TM gap above band 6 of a rectangular photonic crystal of round rods, with plane group p2gg

Light in the plane of an infinite crystal obeys −∇²E = (2πν)² εE, for the field perpendicular to the plane, where ν is 1 over the vacuum wavelength. The cell is spanned by perpendicular vectors of lengths 1 and 1.5. With centres in fractional coordinates, ε = 9 in discs of radius 0.13 centred at (0.2, 3/4), (0.3, 1/4), (0.7, 3/4) and (0.8, 1/4); ε = 9 in discs of radius 0.09 centred at (0, 0) and (1/2, 1/2); and ε = 1 elsewhere. Bound max ν₆(k) and min ν₇(k) over the Brillouin zone.

Bounds, including that on |k|, are rounded outwards (lower ones down, upper ones up). So are the percentages that bound gap/midgap, which come from the printed bounds on ν.

Wave vectors are listed in the reciprocal basis, so exp(2πi G·r) is periodic for integers G = (h, j), and |G|² = h² + (4/9)j². The discs fill f = 4×π×0.13²/1.5 ≈ 0.1416 and 2×π×0.09²/1.5 ≈ 0.03393 of the cell. So ε has mean 2.404 and Fourier coefficients 8 × Σ f F S, where F = 2J₁(x)/x at x = 2π|G| × radius, and S is the mean of exp(−2πi G·r) over the centres. These are the first few, with each entry calculated from unrounded values:

G | G² | x | F | S | coefficient
(0, 1) | 4/9 | 0.54, 0.38 | 0.963, 0.982 | 0, 0 | 0
(1, 0) | 1 | 0.82, 0.57 | 0.919, 0.961 | 0, 0 | 0
(1, 1) | 13/9 | 0.98, 0.68 | 0.884, 0.943 | 0, 1 | 0.256
(0, 2) | 16/9 | 1.09, 0.75 | 0.859, 0.931 | −1, 1 | −0.720
(1, 2) | 25/9 | 1.36, 0.94 | 0.786, 0.893 | 0, 0 | 0
(2, 0) | 4 | 1.63, 1.13 | 0.702, 0.848 | −0.809, 1 | −0.413
(0, 3) | 4 | 1.63, 1.13 | 0.702, 0.848 | 0, 0 | 0

Write [g] for a function's matrix in the kept plane waves. Ritz's method, with [ε], gives upper bounds. By Cauchy–Schwarz, multiplication by a positive g is at least the operator that is [1/g]⁻¹ on those waves and 0 on the rest. Apply that to g = c − ε, with a constant c > 9. The omitted waves then decouple and see ε = c. So replacing [ε] by c − [1/g]⁻¹ gives lower bounds, so long as each omitted wave has |k + G|² ≥ cν².

Symmetry and time reversal leave 1/4 of the zone, a quadrilateral with corners Γ = (0, 0), Y = (0, 1/2), X = (1/2, 0) and S = (1/2, 1/2). There |k| ≤ 0.601, so c = (least omitted |G| − 0.601)²/0.87², rounded down, serves up to ν = 0.87. Where a coarse search puts the edges:

waves | next G² | c | ν₆ at Γ | ν₇ at Γ | time
15 | 4 | 2.58 | ≤ 0.706, no lower bound | ≤ 0.807, no lower bound | 3 ms
47 | 97/9 | 9.5 | [0.499, 0.653] | [0.569, 0.773] | 7 ms
133 | 256/9 | 29.5 | [0.623, 0.634] | [0.739, 0.752] | 26 ms
349 | 676/9 | 85.9 | [0.6307, 0.6330] | [0.7473, 0.7496] | 0.2 s

With 349 waves, the symmetry points and corners have:

k | vacuum ν² | ν₆ | ν₇
Γ | 0, 4/9 (×2), 1 (×2), 13/9 (×4) | [0.630, 0.633] | [0.747, 0.750]
Y | 1/9 (×2), 1 (×2), 10/9 (×4) | [0.574, 0.577] | [0.786, 0.789]
X | 1/4 (×2), 25/36 (×4), 73/36 (×4) | [0.570, 0.573] | [0.808, 0.811]
S | 13/36 (×4), 5/4 (×4) | [0.597, 0.600] | [0.798, 0.801]

The quadratic form is convex in k. So on a triangle, the top Ritz value in the centre's six lowest states is greatest at a corner, and bounds ν₆ from above. Five triangles give ν₆ ≤ 0.6531:

corners | its ν there
Γ, Y, (1/4, 1/4) | 0.6531, 0.5970, 0.6233
Γ, (1/4, 0), (1/4, 1/4) | 0.6457, 0.6250, 0.6208
(1/4, 0), X, (1/4, 1/4) | 0.6239, 0.5876, 0.6285
(1/4, 1/4), Y, S | 0.6217, 0.5989, 0.6289
(1/4, 1/4), X, S | 0.6266, 0.5918, 0.6295

For ν₇, take the lower-bound form, replace it by its tangent in k at the centre, and add a large penalty, of rank six, on its own six lowest states there. The least eigenvalue is then at most ν₇², and concave in k, so it's least at a corner. Five triangles give ν₇ ≥ 0.7226:

corners | its ν there
Γ, Y, (1/4, 1/4) | 0.7278, 0.7676, 0.7600
Γ, (1/4, 0), (1/4, 1/4) | 0.7226, 0.7678, 0.7704
(1/4, 0), X, (1/4, 1/4) | 0.7689, 0.7910, 0.7707
(1/4, 1/4), Y, S | 0.7733, 0.7434, 0.7597
(1/4, 1/4), X, S | 0.7670, 0.7879, 0.7724

Now bisect the worst cell repeatedly, each half keeping its parent's bound if that is better.

triangles | max ν₆ ≤ | min ν₇ ≥ | gap/midgap ≥ | time
2 + 2 | 0.6848 | 0.6679 | not proved | 0.2 s
5 + 5 | 0.6531 | 0.7226 | 10.1% | 0.6 s
20 + 20 | 0.6331 | 0.7468 | 16.4% | 2.4 s
20 + 80 | 0.6331 | 0.7473 | 16.5% | 7.0 s

So 0.6331 < ν < 0.7473 has no TM mode. Conversely ν₆ ≥ 0.6307 at Γ and ν₇ ≤ 0.7496 there too, which encloses both edges and limits the ratio to 17.3%. Before rounding, the cutoff's uncertainty in those two levels makes up nearly all of the enclosures' combined width. Those two Ritz states hold 88% and 53% of their electric energy where ε = 9.

TE modes fill this gap: band 3 runs from below 0.533 at S to above 0.793 at Y.

With 147 waves and other sizes:

radius | max ν₆ | min ν₇
0.115, 0.075 | [0.672, 0.692] | [0.789, 0.805]
0.125, 0.085 | [0.636, 0.652] | [0.753, 0.769]
0.135, 0.095 | [0.604, 0.618] | [0.717, 0.733]
0.145, 0.105 | [0.577, 0.589] | [0.681, 0.698]

Raising ε anywhere lowers every frequency, so 0.652 < ν < 0.717 stays free of TM modes even if each radius errs independently by up to 0.005.